Blume–Emery–Griffiths model on the square lattice, with J₁, J₃, K₁, h and D

The infinite square lattice consists of the integer points (x, y), with metric R² = x² + y². Each site has a spin S = 0 or ±1, and H = Σ J SᵢSⱼ + Σ K Sᵢ²Sⱼ² + Σ D Sᵢ² − Σ h Sᵢ, counting each pair once, with couplings labelled by symmetry class.

class | R² | example | pairs per site
1 | 1 | (0,0) to (1,0) | 2
3 | 4 | (0,0) to (2,0) | 2

Bound the ground-state energy per site, E₀, for (J₁, J₃, K₁, h, D) = (−12, 7, 12, 25, 15), (5, 4, 2, 11, 10), (3, 1, 1, 1, 2), (5, 3, −4, 1, 8), (8, 3, 1, 6, 1), (−12, 3, 7, 1, 6) and (6, 6, 3, 7, 1).

With spatial averages M = ⟨S⟩, Q = ⟨S²⟩, C = ⟨SᵢSⱼ⟩ and X = ⟨Sᵢ²Sⱼ²⟩, the energy per site is E = 2J₁C₁ + 2J₃C₃ + 2K₁X₁ − hM + DQ. An inequality that holds in every state of a small cluster can be averaged over all the cluster's symmetry images. That makes it a linear constraint on these moments in any configuration, periodic or not. Below, a, b, c, … are the values on a cluster's sites, in order, and brackets give the classes of their pairs. Each step adds a constraint that the last optimum violates, and minimizes E again. The steps were picked from a wider search, with the final certificate known.

For (−12, 7, 12, 25, 15), E = −25M + 15Q − 24C₁ + 14C₃ + 24X₁. Term by term, E ≥ −63 at the moments (M, Q, C₁, C₃, X₁) = (1, 0, 1, −1, 0).
On the site a (0,0), the integer N = a has ⟨N⟩ = M and ⟨N²⟩ = Q, so N(N−1) ≥ 0 gives L₁ = −M + Q ≥ 0. It was −1 at the last optimum; now linear programming gives E ≥ −48 at (1, 1, 1, −1, 0).
On (0,0), (2,0) [in class 3], (a+b)(a+b−1) ≥ 0 gives L₂ = −M + Q + C₃ ≥ 0. It was −1; now E ≥ −34 at (1, 1, 1, 0, 0).
On the sites of L₂, (a+b−1)(a+b−2) ≥ 0 gives L₃ = 1 − 3M + Q + C₃ ≥ 0. It was −1; now E ≥ −29 at (1/2, 1/2, 1, 0, 0).
On (0,0), (1,0) [in class 1], (a−b)(a−b−1) ≥ 0 gives L₄ = Q − C₁ ≥ 0. It was −1/2; now E ≥ −57/2 at (1/2, 1, 1, −1/2, 0).
On the sites of L₄, −ab + a²b² ≥ 0 in all 3² states, so L₅ = −C₁ + X₁ ≥ 0. It was −1; now E ≥ −5 at (1/2, 1/2, 1/2, 0, 1/2).
The certificate is E + 5 = L₁ + 9L₂ + 5L₃ + 24L₅, in which no term is negative. From above, a search of periodic cells suggests S = +1 where x − y ≡ 0, 1 mod 4; otherwise S = 0 (4-site cell). Per cell SᵢSⱼ sums to 2 over 8 and 0 over 8 pairs, and the moments are (1/2, 1/2, 1/4, 0, 1/4), so E₀ = −5.
Relative to the ordering energy (a uniformly random configuration’s energy minus this one’s), 62/3 + 5 = 77/3, the gap went 226%, 168%, 113%, 94%, 92%, 0, and dropping one constraint reopens it to 1.9% (L₁), 35% (L₂), 19% (L₃) or 92% (L₅). The simpler choice of S = +1 where x − y ≡ 0 mod 3; otherwise S = 0 (3-site cell) has moments (1/3, 1/3, 0, 0, 0), so the certificate's nonzero term is L₃ = 1/3, and it lies 5·(1/3) = 5/3 above the lower bound.

For (5, 4, 2, 11, 10), E = −11M + 10Q + 10C₁ + 8C₃ + 4X₁. With L₁ to L₅, E ≥ −21/2 at (1/2, 1/2, −1, 0, 0).
On the sites of L₄, (a+b)(a+b−1) ≥ 0 gives L₆ = −M + Q + C₁ ≥ 0. It was −1; now E ≥ −8 at (0, 1, −1, −1, 0).
On the sites of L₄, ab + a²b² ≥ 0 in all 3² states, so L₇ = C₁ + X₁ ≥ 0. It was −1; now E ≥ −4 at (0, 1, −1, −1, 1).
On the straight row a (0,0), b (1,0), c (2,0) [ab, bc in class 1; ac in 3], (a+b+c)(a+b+c−1) ≥ 0 gives L₈ = −3M + 3Q + 4C₁ + 2C₃ ≥ 0. It was −3; now E ≥ −1/2 at (1/2, 1/2, 0, 0, 0).
On the sites of L₈, (a+2b+c−1)(a+2b+c−2) ≥ 0 gives L₉ = 1 − 6M + 3Q + 4C₁ + C₃ ≥ 0. It was −1/2; now E ≥ −1/3 at (1/3, 1/3, 0, 0, 0).
The certificate is E + 1/3 = 5L₂ + (10/3)L₇ + (4/3)L₈ + (1/3)L₉ + (2/3)X₁. Take S = +1 where x − y ≡ 0 mod 3; otherwise S = 0 (3-site cell). Per cell SᵢSⱼ sums to 0 over 6 and 0 over 6 pairs, which matches the optimum, so E₀ = −1/3.
Relative to the ordering energy, 76/9 + 1/3 = 79/9, the gap went 116%, 87%, 42%, 1.9%, 0, and dropping one constraint reopens it to 15% (L₂), 4.7% (L₇), 38% (L₈) or 1.9% (L₉). For general couplings the multipliers are 6J₃ + h − 3D on L₂, (6J₁ + 24J₃ + 4h − 16D)/3 on L₇, (5D − 6J₃ − 2h)/3 on L₈, (h − D)/3 on L₉ and (6K₁ + 16D − 6J₁ − 24J₃ − 4h)/3 on X₁. Varying h alone, the proof holds for 10 ≤ h ≤ 23/2. Below 10 the structure is beaten by S = 0 everywhere, with moments (0, 0, 0, 0, 0).

For (3, 1, 1, 1, 2), E = −M + 2Q + 6C₁ + 2C₃ + 2X₁. With L₁ to L₉, E ≥ −3 at (−1, 1, −1, −1, 1).
On the sites of L₂, (a+b)(a+b+1) ≥ 0 gives L₁₀ = M + Q + C₃ ≥ 0. It was −1; now E ≥ −11/5 at (−3/5, 1, −1, −2/5, 1).
On the sites of L₈, (a+b+c)(a+b+c+1) ≥ 0 gives L₁₁ = 3M + 3Q + 4C₁ + 2C₃ ≥ 0. It was −18/5; now E ≥ −1 at (0, 1, −1, 1/2, 1).
On the sites of L₈, a² + 2b² + c² + 2ab + 2ac + 2bc − a²b² − b²c² ≥ 0 in all 3³ states, so L₁₂ = 2Q + 2C₁ + C₃ − X₁ ≥ 0. It was −1/2, but (0, 1, −1/2, −1/2, 1/2) still reaches −1.
On the sites of L₄, −a² − b² + a²b² ≥ −1 in all 3² states, so L₁₃ = 1 − 2Q + X₁ ≥ 0. It was −1/2; now E ≥ −2/3 at (0, 2/3, −1/3, −1/3, 1/3).
The certificate is E + 2/3 = 2L₇ + (1/2)L₈ + (1/6)L₁₁ + (2/3)L₁₂ + (2/3)L₁₃. Take S = −1 where x − y ≡ 0 mod 3; S = +1 for 1; otherwise S = 0 (3-site cell). Per cell SᵢSⱼ sums to −2 over 6 and −2 over 6 pairs, which matches the optimum, so E₀ = −2/3.
Relative to the ordering energy, 20/9 + 2/3 = 26/9, the gap went 81%, 53%, 12%, 12%, 0, and dropping one constraint reopens it to 29% (L₇), 9.3% (L₈), 1.9% (L₁₁), 12% (L₁₂) or 12% (L₁₃). As C₁ = −1/3 + L₇ − (1/3)L₈ − (1/3)L₁₁ + (4/3)L₁₂ + (1/3)L₁₃, any configuration within ε of E₀ has −1/3 − 2ε ≤ C₁ ≤ −1/3 + 2ε.

For (5, 3, −4, 1, 8), E = −M + 8Q + 10C₁ + 6C₃ − 8X₁. With L₁ to L₁₃, E ≥ −6 at (1/3, 1, −1/6, −2/3, 1).
The certificate is E + 6 = L₂ + 5L₁₂ + 3(1 − Q) + 3(1 − X₁). Take S = −1 where x − y ≡ 0, 1 mod 4; otherwise S = +1 (4-site cell). Per cell SᵢSⱼ sums to 0 over 8 and −8 over 8 pairs, and the moments are (0, 1, 0, −1, 1), so E₀ = −6.
Relative to the ordering energy, 16/9 + 6 = 70/9, dropping one constraint reopens the gap to 4.3% (L₂) or 32% (L₁₂). The simpler choice of S = −1 where x − y ≡ 0 mod 3; otherwise S = +1 (3-site cell) has moments (1/3, 1, −1/3, −1/3, 1), so the certificate's nonzero term is L₂ = 1/3, and it lies 1/3 above the lower bound.

For (8, 3, 1, 6, 1), E = −6M + Q + 16C₁ + 6C₃ + 2X₁. With L₁ to L₁₃, E ≥ −68/9 at (2/9, 8/9, −2/3, 1/3, 7/9).
On the sites of L₈, −a − 2b − c + 2b² + 2ab + ac + 2bc ≥ −1 in all 3³ states, so L₁₄ = 1 − 4M + 2Q + 4C₁ + C₃ ≥ 0. It was −4/9; now E ≥ −7 at (1/9, 7/9, −5/9, 1/9, 5/9).
The certificate is E + 7 = L₇ + (9/2)L₁₂ + (11/2)L₁₃ + (3/2)L₁₄. Take S = −1 where x + y ≡ 0 mod 2; otherwise S = +1 (2-site √2×√2 cell). Per cell SᵢSⱼ sums to −4 over 4 and 4 over 4 pairs, and the moments are (0, 1, −1, 1, 1), so E₀ = −7.
Relative to the ordering energy, 14/9 + 7 = 77/9, the gap went 6.5%, 0, and dropping one constraint reopens it to 3.9% (L₇), 23% (L₁₂), 23% (L₁₃) or 6.5% (L₁₄). The simpler choice of S = 0 everywhere has moments (0, 0, 0, 0, 0), so the certificate's nonzero terms are L₁₃ = 1 and L₁₄ = 1, and it lies (11/2)·1 + (3/2)·1 = 7 above the lower bound.

For (−12, 3, 7, 1, 6), E = −M + 6Q − 24C₁ + 6C₃ + 14X₁. With L₁ to L₁₄, E ≥ −10 at (0, 1, 1, −1, 1).
On the sites of L₈, (a−b+c)(a−b+c−1) ≥ 0 gives L₁₅ = −M + 3Q − 4C₁ + 2C₃ ≥ 0. It was −3; now E ≥ −3 at (−1, 1, 1, 0, 1).
On the sites of L₈, (a−b+c)(a−b+c+1) ≥ 0 gives L₁₆ = M + 3Q − 4C₁ + 2C₃ ≥ 0. It was −2; now E ≥ −10/7 at (0, 4/7, 1/7, −4/7, 1/7).
On the sites of L₈, a² + c² − ab + 2ac − bc ≥ 0 in all 3³ states, so L₁₇ = Q − C₁ + C₃ ≥ 0. It was −1/7; now E ≥ −4/3 at (0, 2/3, 1/3, −1/3, 1/3).
The certificate is E + 4/3 = (38/3)L₅ + (4/3)L₁₃ + (11/6)L₁₅ + (5/6)L₁₆ + (2/3)L₁₇. Take S = −1 where x − y ≡ 0, 1 mod 6; S = +1 for 3, 4; otherwise S = 0 (6-site cell). Per cell SᵢSⱼ sums to 4 over 12 and −4 over 12 pairs, which matches the optimum, so E₀ = −4/3.
Relative to the ordering energy, 92/9 + 4/3 = 104/9, the gap went 75%, 14%, 0.82%, 0, and dropping one constraint reopens it to 53% (L₅), 5.8% (L₁₃), 22% (L₁₅), 14% (L₁₆) or 0.82% (L₁₇). For general couplings the multipliers are (2J₁ − 2J₃ + 8K₁ + 2D)/3 on L₅, (2J₃ − 2J₁ − 2K₁ − 2D)/3 on L₁₃, (3h − 4J₁ − 2J₃ − 4K₁ − D)/6 on L₁₅, (−4J₁ − 2J₃ − 4K₁ − 3h − D)/6 on L₁₆ and (8J₁ + 10J₃ + 8K₁ + 2D)/3 on L₁₇. Varying h alone, the proof holds for −8/3 ≤ h ≤ 8/3.

For (6, 6, 3, 7, 1), E = −7M + Q + 12C₁ + 12C₃ + 6X₁. With L₁ to L₁₇, E ≥ −22/3 at (0, 2/3, −1/6, −2/3, 1/3).
On the sites of L₈, a² + c² + ab + 2ac + bc ≥ 0 in all 3³ states, so L₁₈ = Q + C₁ + C₃ ≥ 0. It was −1/6; now E ≥ −19/3 at (1/6, 5/6, −1/6, −2/3, 2/3).
On the straight row a (−1,0), b (0,0), c (1,0), d (2,0), add these lines, whose means follow the arrows:
  −(a + d) − 2(b + c) → −6M
  2(b² + c²) + a² + d² → 6Q
  3bc + ab + cd → 5C₁
  2(ac + bd) → 4C₃
  b²c² − (a²b² + c²d²) → −X₁
Over 3⁴ states the least sum is 0, so L₁₉ = −6M + 6Q + 5C₁ + 4C₃ − X₁ ≥ 0. It was −1/6; now E ≥ −44/7 at (1/7, 5/7, −1/7, −4/7, 3/7).
The certificate is E + 44/7 = (16/7)L₂ + L₈ + (44/7)L₁₃ + (46/7)L₁₈ + (2/7)L₁₉. Take S = −1 where x − y ≡ 0, 3 mod 7; S = 0 for 4, 6; otherwise S = +1 (7-site cell). Per cell SᵢSⱼ sums to −2 over 14 and −8 over 14 pairs, which matches the optimum, so E₀ = −44/7.
Relative to the ordering energy, 10/3 + 44/7 = 202/21, the gap went 11%, 0.50%, 0, and dropping one constraint reopens it to 4.0% (L₂), 1.5% (L₈), 51% (L₁₃), 11% (L₁₈) or 0.50% (L₁₉). As C₁ = −1/7 − (6/7)L₂ + (1/7)L₁₃ + (2/7)L₁₈ + (1/7)L₁₉, any configuration within ε of E₀ has −1/7 − (3/8)ε ≤ C₁ ≤ −1/7 + (1/2)ε.

The searches whose results were kept took 0.5 s.